Entropy of a five-state model with exclusions on the square lattice

Each site of the infinite square lattice is in one of the states a, b, c, d, e. Nearest neighbours may not form the pairs ae, bc, bd, cc, cd, dd or de, in either order. All allowed configurations have weight 1. Bound κ = lim Z^(1/N), where Z sums these weights on a rectangle of N sites with free boundaries. The entropy per site is ln κ.

Bounds are rounded outwards (lower ones down, upper ones up). Gaps and percentages come from the printed numbers.

Let λₙ and μₙ be the growth factors of Z per row on an open strip and on a cylinder, with rows of n sites. Building Z column by column instead uses a matrix S that is symmetric, because the weights are mirror symmetric. Rayleigh's principle for S, with half of a strip as trial vector, gives κ^(n−m) ≥ λₙ/λₘ for odd m < n, and tr Sⁿ gives κⁿ ≤ μₙ for even n (Calkin–Wilf).

Each growth factor is the top eigenvalue of a transfer matrix T. Rows equivalent under spatial symmetry form one class. Entry (i, j) sums the weights of all rows of class j that can follow one of class i. Rows that are forbidden, or that nothing can follow, are left out.

Strip of 1, on a, b, c, d, e: T = [1 1 1 1 0; 1 1 0 0 1; 1 0 0 0 1; 1 0 0 0 0; 0 1 1 0 1] maps (32, 30, 20, 11, 26) to (93, 88, 58, 32, 76), so 58/20 ≤ λ₁ ≤ 88/30. Numerically, λ₁ ≈ 2.9171.
Strip of 2, on aa, ab, ac, ad, bb, be, ce, ee: T = [1 2 2 2 1 0 0 0; 1 2 1 1 1 1 1 0; 1 1 1 1 0 1 1 0; 1 1 1 1 0 0 0 0; 1 2 0 0 1 2 0 1; 0 1 1 0 1 2 1 1; 0 1 1 0 0 1 1 1; 0 0 0 0 1 2 2 1] maps (18, 19, 13, 9, 18, 16, 11, 13) to (118, 123, 86, 59, 119, 106, 72, 85), so 123/19 ≤ λ₂ ≤ 106/16. Numerically, λ₂ ≈ 6.5595. Closing it changes nothing, so μ₂ = λ₂.
Cylinder of 3, on aaa, aab, aac, aad, abb, bbb, bbe, bee, cee, eee: T = [1 3 3 3 3 1 0 0 0 0; 1 3 2 2 3 1 1 0 0 0; 1 2 2 2 1 0 1 0 0 0; 1 2 2 2 1 0 0 0 0 0; 1 3 1 1 3 1 2 1 1 0; 1 3 0 0 3 1 3 3 0 1; 0 1 1 0 2 1 3 3 1 1; 0 0 0 0 1 1 3 3 2 1; 0 0 0 0 1 0 1 2 2 1; 0 0 0 0 0 1 3 3 3 1] maps (37, 36, 23, 20, 39, 44, 35, 28, 16, 26) to (435, 427, 269, 234, 463, 521, 412, 330, 188, 307), so 269/23 ≤ μ₃ ≤ 463/39. Numerically, μ₃ ≈ 11.806.

Each eigenvalue lies between a Rayleigh quotient and the largest ratio (Tv)ᵢ/vᵢ of a positive vector (Collatz–Wielandt), and what follows uses those enclosures unrounded, or the exact values. The table takes the best m, and gives the least gap so far in ln κ over the entropy, Δ ≈ 0.829 per site. The times at n = 3 and 5 include finding μₙ.
n | m | κ ≥ | κ ≤ | gap/Δ | time
2 | 1 | 2.2486 | 2.5612 | 16% | <0.01 s
3 | 1 | 2.2652 | – | 15% | 0.01 s
4 | 3 | 2.2870 | 2.3289 | 2.2% | 0.02 s
5 | 3 | 2.2878 | – | 2.1% | 0.08 s
6 | 5 | 2.2890 | 2.2998 | 0.57% | 0.6 s
7 | 5 | 2.2891 | – | 0.56% | 0.8 s
8 | 7 | 2.2893 | 2.2929 | 0.19% | 20 s

Parity matters here: μ₃^(1/3) = 2.277 is below κ.

Altogether 0.8282 ≤ ln κ ≤ 0.8299. Averaging each interaction independently, like Pauling, gives κ ≈ 5 × (13/25)² = 1.3520, whose logarithm lies 64% of Δ below the lower bound.